Delsarte–Yudin bounds for 35 particles on the sphere S² with the double-Gaussian potential exp(−0.6r²) − 0.5 exp(−1.8r²)

N = 35 classical particles lie on the unit sphere in ℝ³, and r is the chord between two. The energy E sums exp(−0.6r²) − 0.5 exp(−1.8r²) over all 595 pairs, and E₀ is its minimum. Particles may coincide.

Bounds, including those on the energy's second difference in N, are rounded outwards (lower ones down, upper ones up). Gaps and the slack on the trial come from the printed bounds.

Write exp(−0.6r²) − 0.5 exp(−1.8r²) as f(t), with t = x·y = 1 − r²/2. The zonal polynomials of S² are P₁ = t, P₂ = (3t² − 1)/2, P₃ = (5t³ − 3t)/2, P₄ = (35t⁴ − 30t² + 3)/8, P₅ = (63t⁵ − 70t³ + 15t)/8, … By the addition theorem, each structure factor S_k = 1 + (2/35) Σ_pairs P_k(t) is a sum of squares. For h = Σ c_k P_k,
E = 612.5 c₀ − 17.5 h(1) + Σ_pairs (f − h) + 17.5 Σ_(k≥1) c_k S_k,
so E₀ ≥ 612.5 c₀ − 17.5 h(1) if h ≤ f and c₁, c₂, … ≥ 0. Numerically f = 0.309 + 0.266 P₁ + 0.0223 P₂ − 0.0462 P₃ − 0.0321 P₄ − 0.0133 P₅ − 0.00427 P₆ + … The negative P₃ term rules out h = f.

Linear programs find h, and interval arithmetic proves h ≤ f. The dual optimum (uncertified) gives a particle w partners at each contact point t, and its first negative S_k shows the least degree worth trying next.
degree | t (w) with w ≥ 0.01 | f(t) | lower bound | next S_k ≤ −0.002 (k ≤ 30) | seconds
1 | −0.337 (26.2), 1 (7.8) | 0.197, 0.5 | 158.6678 | – | 0.03

The best of 300 descents puts the particles on 4 sites, to within r = 0.02: 3 sites holding 9 and 1 site holding 8. Pairs of sites lie at t = −0.355 (×3), −0.311 (×3). Its S_k start 0.0042, 0.073, 19, 9.0, 0.12, 14. Its verified energy gives 158.6678 ≤ E₀ ≤ 158.7122. Random positions average 184.14, so the correlation energy (the amount that the upper bound saves) is 25.43. Relative to the correlation energy, the gap is 0.17% at degree 1.

A short certificate is exactly
h = 0.273333 + 0.22666 P₁,
with h ≤ f proved on 9 subintervals. It has h(1) = 0.499993 against f(1) = 0.5, so E₀ ≥ 158.6665. Its slack on the trial is 0.0457. From unrounded values, S₁ supplies 36.6% of that. The table shares out the rest, assigning the trial's pairs to the nearest local minimum of f − h.
t | P₁ | f | h | pairs | share of slack
−0.337 | −0.337 | 0.196949 | 0.196949 | 459 | 61.3%
1 | 1 | 0.500000 | 0.499993 | 136 | 2.1%

The same h gives E₀ ≥ 0.1366665N² − 0.2499965N for every N.
N | lower | trial's sites × occupancy | upper
33 | 140.5799 | 1×9 + 3×8 | 140.6305
34 | 149.4865 | 2×9 + 2×8 | 149.5500
35 | 158.6665 | 3×9 + 1×8 | 158.7122
36 | 168.11991 | 4×9 | 168.12188
37 | 177.8465 | 1×10 + 3×9 | 177.8973
With the best bounds for 35, this puts E₀(36) − 2E₀(35) + E₀(34) between 0.18 and 0.34.

Must particles come close? If all pairs have r ≥ r₀, h ≤ f is only needed there, and degree 30 gives E ≥ 158.6904 for r₀ = 0.02 and E ≥ 158.8087 for r₀ = 0.05. The last exceeds the upper bound, so every ground state has a pair with r < 0.05.